The saturation field of the spin-2 Heisenberg J₁–J₂ chain with biquadratic and bicubic exchange

Each site n ∈ ℤ has a spin Sₙ of length 2 (ħ = 1), and

H = H₀ − h Sᶻ_total, with H₀ = Σₙ [Sₙ·Sₙ₊₁ + 2 Sₙ·Sₙ₊₂ − 0.5 (Sₙ·Sₙ₊₁)² − (Sₙ·Sₙ₊₂)² + 0.1 (Sₙ·Sₙ₊₁)³].

Bracket h_sat, the least h at which the polarized state is a ground state.

Bounds, and their ratios to the one-magnon threshold h₁, are rounded outwards (lower ones down, upper ones up). Those ratios and the excesses come from the printed numbers.

The polarized state has ⟨H₀⟩ = 4 + 2 × 4 − 0.5 × 16 − 16 + 0.1 × 64 = −5.6 per site. A magnon (one spin lowered by a step) of momentum k costs h + T(k), with T(k) = 5.6 + 2.4 cos k − 8 cos 2k.

With u = cos k, h + T = h − 16u² + 2.4u + 13.6. This is h at k = 0 and h − 4.8 at k = π. Over all k, the largest root in h occurs at k = π. Below it a magnon lowers the energy, so h_sat ≥ h₁ = 4.8, where h + T = −16(u + 1)(u − 1.15).

N magnons that change H₀ by E prove h_sat ≥ −E/N. A site named twice is lowered twice. On Bloch sums of the magnon pairs S₁S₁, S₁S₂, S₁S₃ and S₁S₄ with momentum 0, H₀ changes by [[−22.4, 3.6√6, 2√6, 0], [3.6√6, 0.2, 2.4, −8], [2√6, 2.4, 0.2, 2.4], [0, −8, 2.4, 11.2]], with lowest level at most −26.1337, so h_sat ≥ 13.0668, above h₁. Each row below limits the span from the first magnon to the last, in sites, which cramps the larger N.

N | greatest span | states | momentum | mean span | h_sat ≥ | above h₁?
2 | 48 | 49 | 0 | 0.2 | 13.0832 | yes
3 | 24 | 325 | 0.62π | 0.6 | 19.7446 | yes
4 | 12 | 455 | 0 | 0.4 | 28.2805 | yes
5 | 8 | 494 | π | 4.6 | 22.9689 | yes
6 | 6 | 449 | 0 | 3.6 | 22.7449 | yes

The four magnons favour S₁S₁S₁S₁ (73%), S₁S₁S₁S₂ (4.9%) and S₁S₂S₂S₂ (4.9%), with the rest spread over other configurations.

From above, H is the sum of the translates of

K = (1/2) (S₁·S₂ + S₂·S₃) + 2 S₁·S₃ − (1/4) [(S₁·S₂)² + (S₂·S₃)²] − (S₁·S₃)² + (1/20) [(S₁·S₂)³ + (S₂·S₃)³] − h[(1/3) (Sᶻ₁ + Sᶻ₂ + Sᶻ₃)],

whose polarized state lies below all its states with 1, 2, 3 and 4 magnons beyond h ≈ 5.400, 15.450, 31.911 and 37.9604 respectively (no larger number needs more than the highest of these), so h_sat ≤ 37.961. Longer runs of sites, and added terms that cancel between translates, give these upper bounds:

cluster | equal shares | best terms added | excess over 28.2805 | time
S₁S₂S₃ | 37.961 | 33.610 | 19% | 0.2 s
S₁…S₄ | 35.012 | 31.273 | 11% | 1 s

So 28.2805 ≤ h_sat ≤ 31.273, which is 5.8 to 6.6 times h₁. The lower bound comes from the row with N = 4 and greatest span 12, and the upper from the row S₁…S₄, by separate certificates that are not printed.

With coupling g on (Sₙ·Sₙ₊₁)³, and 2, 3 and 4 magnons kept within spans of only 32, 16 and 10 sites, which can understate or hide their binding:

g | h₁ | reached at | from 2 to 4 magnons | best upper bound on S₁S₂S₃
0.15 | 11.2 | k = π | 33.3290 (N = 4) | 39.1501
0.2 | 17.6 | k = π | 38.5772 (N = 4) | 44.7001
0.3 | 30.4 | k = π | 49.5299 (N = 4) | 55.8001
0.4 | 43.2 | k = π | 60.8985 (N = 4) | 66.9001